A two-electron quantum dot, between two solvable couplings

Two electrons in ℝ² have H = ½(p₁² + p₂² + r₁² + r₂²) + V in oscillator units, with V = 15/r at distance r. In effective atomic units that is ω = 1/225. E is the lowest level with relative angular momentum 5 (a triplet) and an unexcited centre of mass.

Bounds are rounded outwards (lower ones down, upper ones up), and λ's fraction of the way between the solvable couplings is rounded down. Relative errors come from the printed numbers.

Write the state as f(r) times the free r⁵ exp(−r²/4). On f, H = 7 + K + V, and means ⟨…⟩ have the weight r¹¹ exp(−r²/2). Here Krᵏ = k rᵏ − k(k + 10) rᵏ⁻². With V = λ/r and ε = E − 7, f = Σcₖrᵏ needs k(k + 10)cₖ = λcₖ₋₁ + (k − 2 − ε)cₖ₋₂, with c₀ = 1.

To end at degree 4 the series needs ε = 4, and then c₁ = (1/11)λ, c₂ = −1/6 + (1/264)λ², c₃ = −(29/2574)λ + (1/10296)λ³, c₄ = 1/168 − (97/288288)λ² + (1/576576)λ⁴ and c₅ = (1241/5405400)λ − (5/864864)λ³ + (1/43243200)λ⁵. The largest zero of c₅, λ² = 125 + √5697, λ ≈ 14.159042, gives the nodeless ground state f ≈ 1 + 1.287r + 0.5927r² + 0.1162r³ + 0.008205r⁴.

To end at degree 5 the series needs ε = 5, and then c₁ = (1/11)λ, c₂ = −5/24 + (1/264)λ², c₃ = −(151/10296)λ + (1/10296)λ³, c₄ = 5/448 − (67/144144)λ² + (1/576576)λ⁴, c₅ = (23347/43243200)λ − (19/2162160)λ³ + (1/43243200)λ⁵ and c₆ = −5/43008 + (43447/4151347200)λ² − (1/9123840)λ⁴ + (1/4151347200)λ⁶. The largest zero of c₆, λ ≈ 18.067456, gives likewise f ≈ 1 + 1.642r + 1.028r² + 0.3079r³ + 0.04424r⁴ + 0.002449r⁵.

ε(λ) is concave, being a minimum of linear functions, and λ = 15 lies at least 0.21516 of the way from 14.159042 to 18.067456, so ε ≥ 4 + 0.21516 ≥ 4.2151. The two exact states, used as trial states, give the tangents 4 + 0.840958 × 0.2607139 ≤ 4.21925 and 5 − 3.067456 × 0.2512010 ≤ 4.22946, whose slopes are their means of 1/r. The chord can be rescaled. Give the first problem 0.79 of the relative kinetic energy and 0.762 of the trap, and the second the rest. They use 14.159042(0.79³ × 0.762)^¼ + 18.067456(0.21³ × 0.238)^¼ ≈ 14.9999 of λ, so ε ≥ 10√(0.79 × 0.762) + 11√(0.21 × 0.238) − 6 ≥ 4.21791.

At λ = 15 itself, take ε = 4.213, the best from a scan, and stop at degree 5, working with exact coefficients and rounding only for display:
f ≈ 1 + (15/11)r + 0.67673r² + 0.14794r³ + 0.012883r⁴ + 0.00018403r⁵
(K + V − 4.213)f ≈ 1.623×10⁻⁵r⁴ + 0.0001448r⁵.
Both are positive, so Barta gives ε ≥ 4.213.
With 4.244 and degree 4:
f ≈ 1 + (15/11)r + 0.67544r² + 0.14636r³ + 0.012137r⁴
(K + V − 4.244)f ≈ −1.167×10⁻⁵r³ − 0.002961r⁴.
Their signs differ everywhere, so the mean energy is lower and ε ≤ 4.244.

⟨Krᵏ⟩ = 0 and ⟨r⟩ = μ = (693/256)√(π/2) ≈ 3.392761 give ⟨r²⟩ = 12, ⟨r³⟩ = 13μ, ⟨r⁴⟩ = 168, ⟨r⁵⟩ = 195μ, ⟨r⁶⟩ = 2688, ⟨r⁷⟩ = 3315μ and ⟨r⁸⟩ = 48384, and so on. So Barta's unrounded f has ⟨f²⟩ ≈ 612.70, mean 4.213 + 0.005344874 and variance 6.220×10⁻⁶. The series ends at degree 6 with one change of sign at λ ≈ 14.62, where the second level is therefore at least 6, and it rises with λ, so Temple subtracts 6.220×10⁻⁶/(6 − 4.218344874).

Against the estimate ε ≈ 4.21834157 from 14 powers:
method | ε | relative error
chord | ≥ 4.2151 | 0.077%
rescaled chord | ≥ 4.21791 | 0.010%
series of degree 5 | ≥ 4.213 | 0.13%
Temple | ≥ 4.21834138 | 4.5×10⁻⁶%
better tangent | ≤ 4.21925 | 0.022%
series of degree 4 | ≤ 4.244 | 0.61%
mean of Barta's f | ≤ 4.2183449 | 7.9×10⁻⁵%
Hence 11.21834138 ≤ E ≤ 11.2183449.